Envelope bounds from Coulomb and oscillator tangents

(a) A particle in four dimensions has H = −∇² + V with V = √(r² + 1) − 1/(2√(r² + 1)) (ħ²/2m = 1). E(n, ℓ) is the level with n radial nodes and angular momentum ℓ. Enclose E(0, 0), E(0, 2) and E(1, 2).
(b) As in (a), with V = 4√(r² + 1) − 1/(2√(r² + 1)).
(c) As in (a), with V = 8√(r² + 1) − 1/(2√(r² + 1)).

Bounds are rounded outwards (lower ones down, upper ones up). Percentage gaps come from the rounded numbers as printed.

(a) Here V′ = r/√(r² + 1) + r/(2(r² + 1)^(3/2)), and
  (r²V′)′ = 3r²/(2(r² + 1)^(5/2)) + r²(2r² + 3)/(r² + 1)^(3/2) ≥ 0
  (V′/r)′ = −3r/(2(r² + 1)^(5/2)) − r/(r² + 1)^(3/2) ≤ 0
So V is convex in −1/r and concave in r². It lies above each tangent A − Z/r, with levels A − Z²/(2n + 2ℓ + 3)², and below each tangent B + ω²r², with levels B + ω(4n + 2ℓ + 4).

E(0, 0). The best Coulomb contact solves r³V′ = 9/2, near r = 1.67. At r = 5/3, Z = r²V′ = 9625√34/20808 and A = V + rV′ = 3931√34/6936, so E ≥ 3931√34/6936 − (9625√34/62424)² > 2.49. For the oscillator r³V′ = 8 near 2.01. At r = 2, ω² = V′/(2r) = 11√5/100 and B = V − rV′/2 = 23√5/50, so E ≤ 23√5/50 + 4√(11√5/100) < 3.02.

E(0, 2). The best Coulomb contact solves r³V′ = 49/2, near r = 2.91. At r = 3, Z = r²V′ = 567√10/200 and A = V + rV′ = 379√10/200, so E ≥ 379√10/200 − (81√10/200)² > 4.35. For the oscillator r³V′ = 32 near 3.18. At r = 3, ω² = V′/(2r) = 21√10/400 and B = V − rV′/2 = 191√10/400, so E ≤ 191√10/400 + 8√(21√10/400) < 4.77.

E(1, 2). The best Coulomb contact solves r³V′ = 81/2, near r = 3.44. At r = 7/2, Z = r²V′ = 18865√53/11236 and A = V + rV′ = 2699√53/2809, so E ≥ 2699√53/2809 − (18865√53/101124)² > 5.15. For the oscillator r³V′ = 72 near 4.16. At r = 4, ω² = V′/(2r) = 35√17/1156 and B = V − rV′/2 = 281√17/578, so E ≤ 281√17/578 + 12√(35√17/1156) < 6.25.

The bounds, and their gap as a share of the state's kinetic energy, are
level | lower | upper | numerical (uncertified) | kinetic energy (uncertified) | gap
E(0, 0) | 2.49 | 3.02 | 2.898 | 0.940 | 56%
E(0, 2) | 4.35 | 4.77 | 4.664 | 1.55 | 27%
E(1, 2) | 5.15 | 6.25 | 5.991 | 1.99 | 55%

(b) Here V′ = 4r/√(r² + 1) + r/(2(r² + 1)^(3/2)), and
  (r²V′)′ = 3r²/(2(r² + 1)^(5/2)) + 4r²(2r² + 3)/(r² + 1)^(3/2) ≥ 0
  (V′/r)′ = −3r/(2(r² + 1)^(5/2)) − 4r/(r² + 1)^(3/2) ≤ 0
So V is convex in −1/r and concave in r².

E(0, 0). The best Coulomb contact solves r³V′ = 9/2, near r = 1.13. At r = 7/6, Z = r²V′ = 61397√85/130050 and A = V + rV′ = 22456√85/21675, so E ≥ 22456√85/21675 − (61397√85/390150)² > 7.44. For the oscillator r³V′ = 8 near 1.34. At r = 4/3, ω² = V′/(2r) = 627/500 and B = V − rV′/2 = 3103/750, so E ≤ 3103/750 + 4√(627/500) < 8.62.

E(0, 2). The best Coulomb contact solves r³V′ = 49/2, near r = 1.89. At r = 11/6, Z = r²V′ = 429913√157/443682 and A = V + rV′ = 86968√157/73947, so E ≥ 86968√157/73947 − (429913√157/3105774)² > 11.72. For the oscillator r³V′ = 32 near 2.06. At r = 2, ω² = V′/(2r) = 41√5/100 and B = V − rV′/2 = 113√5/50, so E ≤ 113√5/50 + 8√(41√5/100) < 12.72.

E(1, 2). The best Coulomb contact solves r³V′ = 81/2, near r = 2.22. At r = 7/3, Z = r²V′ = 162239√58/60552 and A = V + rV′ = 49567√58/20184, so E ≥ 49567√58/20184 − (162239√58/544968)² > 13.56. For the oscillator r³V′ = 72 near 2.67. At r = 5/2, ω² = V′/(2r) = 118√29/841 and B = V − rV′/2 = 1831√29/1682, so E ≤ 1831√29/1682 + 12√(118√29/841) < 16.30.

The bounds, and their gap as a share of the state's kinetic energy, are
level | lower | upper | numerical (uncertified) | kinetic energy (uncertified) | gap
E(0, 0) | 7.44 | 8.62 | 8.433 | 2.13 | 55%
E(0, 2) | 11.72 | 12.72 | 12.509 | 3.69 | 27%
E(1, 2) | 13.56 | 16.30 | 15.753 | 4.83 | 57%

(c) Here V′ = 8r/√(r² + 1) + r/(2(r² + 1)^(3/2)), and
  (r²V′)′ = 3r²/(2(r² + 1)^(5/2)) + 8r²(2r² + 3)/(r² + 1)^(3/2) ≥ 0
  (V′/r)′ = −3r/(2(r² + 1)^(5/2)) − 8r/(r² + 1)^(3/2) ≤ 0
So V is convex in −1/r and concave in r².

E(0, 0). The best Coulomb contact solves r³V′ = 9/2, near r = 0.928. At r = 7/8, Z = r²V′ = 40131√113/102152 and A = V + rV′ = 18050√113/12769, so E ≥ 18050√113/12769 − (13377√113/102152)² > 13.08. For the oscillator r³V′ = 8 near 1.10. At r = 1, ω² = V′/(2r) = 33√2/16 and B = V − rV′/2 = 91√2/16, so E ≤ 91√2/16 + 4√(33√2/16) < 14.88.

E(0, 2). The best Coulomb contact solves r³V′ = 49/2, near r = 1.53. At r = 3/2, Z = r²V′ = 1431√13/338 and A = V + rV′ = 1140√13/169, so E ≥ 1140√13/169 − (1431√13/2366)² > 19.56. For the oscillator r³V′ = 32 near 1.66. At r = 5/3, ω² = V′/(2r) = 1659√34/4624 and B = V − rV′/2 = 22555√34/13872, so E ≤ 22555√34/13872 + 8√(1659√34/4624) < 21.06.

E(1, 2). The best Coulomb contact solves r³V′ = 81/2, near r = 1.79. At r = 5/3, Z = r²V′ = 69125√34/20808 and A = V + rV′ = 32015√34/6936, so E ≥ 32015√34/6936 − (69125√34/187272)² > 22.28. For the oscillator r³V′ = 72 near 2.14. At r = 2, ω² = V′/(2r) = 81√5/100 and B = V − rV′/2 = 233√5/50, so E ≤ 233√5/50 + 12√(81√5/100) < 26.57.

The bounds, and their gap as a share of the state's kinetic energy, are
level | lower | upper | numerical (uncertified) | kinetic energy (uncertified) | gap
E(0, 0) | 13.08 | 14.88 | 14.638 | 3.18 | 57%
E(0, 2) | 19.56 | 21.06 | 20.778 | 5.64 | 27%
E(1, 2) | 22.28 | 26.57 | 25.812 | 7.48 | 57%